Confining the equilibrium size of ¹B₁ in two electrons on three charges 2/3 (isosceles triangle with apex angle 120°)

Two electrons move in the continuum around fixed point charges: X(1) and X(3) are each a distance R from X(2), at an angle of 120°. In atomic units Ĥ = h₁ + h₂ + 1/r₁₂ + C/R, with h = −∇²/2 − (2/3)/r_X(1) − (2/3)/r_X(2) − (2/3)/r_X(3). Here C/R is the centres' exact repulsion, so C is 2·(4/9)/1 + (4/9)/1.732 ≈ 1.145. The point group is C2v, with X(1) at (0, 0.87, −0.17)R, X(2) at (0, 0, 0.33)R and X(3) at (0, −0.87, −0.17)R. E(R) is the lowest level in ¹B₁ (transforming like x). Where is its minimum, with the shape held fixed?

Bounds are rounded outwards (lower ones down, upper ones up), C is rounded down in the bound for small R, and each chord's constant term comes from its rounded slope. Gaps and the percentage come from the printed numbers, and the gaps are rounded up.

At each size, h is replaced by certified lower bounds on its levels, and 1/r₁₂ by the smaller (Q r₁₂ Q)⁻¹ on a set Q of orbital pairs. That is Bazley's lower bound on E, and it also gives a ρ below the next level. A normalized ψ of K correlated Gaussians gives the upper bound λ, with residual r = (Ĥ − λ)ψ. For a shift c that makes Ĥ + c positive, (Ĥ − E)(Ĥ − ρ)/(Ĥ + c) ≥ 0. This weighted form of Temple's inequality puts E within the gap μ(ρ + c)/(ρ − λ) of λ, for a certified μ ≥ ⟨r|(Ĥ + c)⁻¹|r⟩, rounded up far enough to cover the rounding of λ. An uncertified scan with a small basis locates the well and guides the choice of sizes. At R = 2.37, where ρ = −0.407 and c = 1.887:

K | λ | weighted gap
8 | −0.4150 | 0.00525·1.48/0.0080 ≤ 0.9713
16 | −0.4173 | 0.00105·1.48/0.0103 ≤ 0.1509
32 | −0.4177 | 0.000174·1.48/0.0107 ≤ 0.0241
64 | −0.41778 | 3.36×10⁻⁵·1.48/0.01078 ≤ 0.00462
128 | −0.417794 | 6.51×10⁻⁶·1.48/0.010794 ≤ 0.000893
256 | −0.417796 | 2.69×10⁻⁶·1.48/0.010796 ≤ 0.000369

The well's lowest upper bound is U = −0.417796, at R = 2.37. Other sizes, each with its own c, can do with fewer Gaussians where they lie well above that:

R | Bazley | ρ | K | λ | weighted gap | best lower bound L | seconds
1.2 | −0.3046 | −0.287 | 8 | −0.2997 | 0.00431·2.459/0.0127 ≤ 0.8346 | −0.3046 | 14
1.95 | −0.4134 | −0.398 | 256 | −0.410737 | 2.39×10⁻⁶·1.665/0.012737 ≤ 0.000313 | −0.411050 | 93
2.23 | −0.4198 | −0.407 | 256 | −0.417143 | 2.24×10⁻⁶·1.53/0.010143 ≤ 0.000338 | −0.417481 | 110
2.37 | −0.4197 | −0.407 | 256 | −0.417796 | 2.69×10⁻⁶·1.48/0.010796 ≤ 0.000369 | −0.418165 | 100
2.53 | −0.4190 | −0.408 | 256 | −0.417176 | 1.93×10⁻⁶·1.45/0.009176 ≤ 0.000305 | −0.417481 | 110
2.85 | −0.4154 | −0.406 | 256 | −0.413078 | 1.89×10⁻⁶·1.383/0.007078 ≤ 0.000370 | −0.413448 | 110
4.2 | −0.4585 | −0.460 | 32 | −0.382 | no bound | −0.4585 | 36

Scaling lengths by R turns R²Ĥ into a kinetic energy plus R times a fixed potential, so R²E is concave and lies above its chords. Between sizes a and b, R²(E − U) is therefore at least its own chord less |U|(R − a)(b − R). Give each size with L > U the reach w = R√((L − U)/|U|), rounded down. By Cauchy–Schwarz, E stays above U between two sizes whose reaches add up to more than the step between them:

R | L − U | w | w + next w, against the step
1.2 | 0.113196 | 0.624 | 0.871 > 0.75
1.95 | 0.006746 | 0.247 | 0.3082 > 0.28
2.23 | 0.000315 | 0.0612 | —
2.37 | −0.000369 | no reach | —
2.53 | 0.000315 | 0.0694 | 0.3594 > 0.32
2.85 | 0.004348 | 0.29 | —
4.2 | −0.040704 | no reach | —

For small R, uniting the centres and dropping the electrons' repulsion (1s², charge 2) gives E ≥ −4 + 1.1454/R, which is at least 1.72 up to R = 0.2. Its reach there is 0.452, and 1.076 > 1 joins it to R = 1.2. Over R ≤ 2.85, then, E is lowest between R = 2.23 and 2.53 (±6.3%), which proves a local minimum. The chords there, rounded down to R²E ≥ 2.267627 − 1.947856R and 2.442507 − 2.021645R, keep E above −0.41830 and −0.41833, so that minimum is in [−0.41833, −0.417796]. Reaching R = 2.85 from there costs at least 0.004348. The minimum is at least 0.02611 above separated centres with one 1s electron on a charge 2/3 and one 1s electron on another charge 2/3 (−2/9 − 2/9 = −4/9). Bazley's bounds alone first exceed U at R = 1.95 and 2.85, going outwards.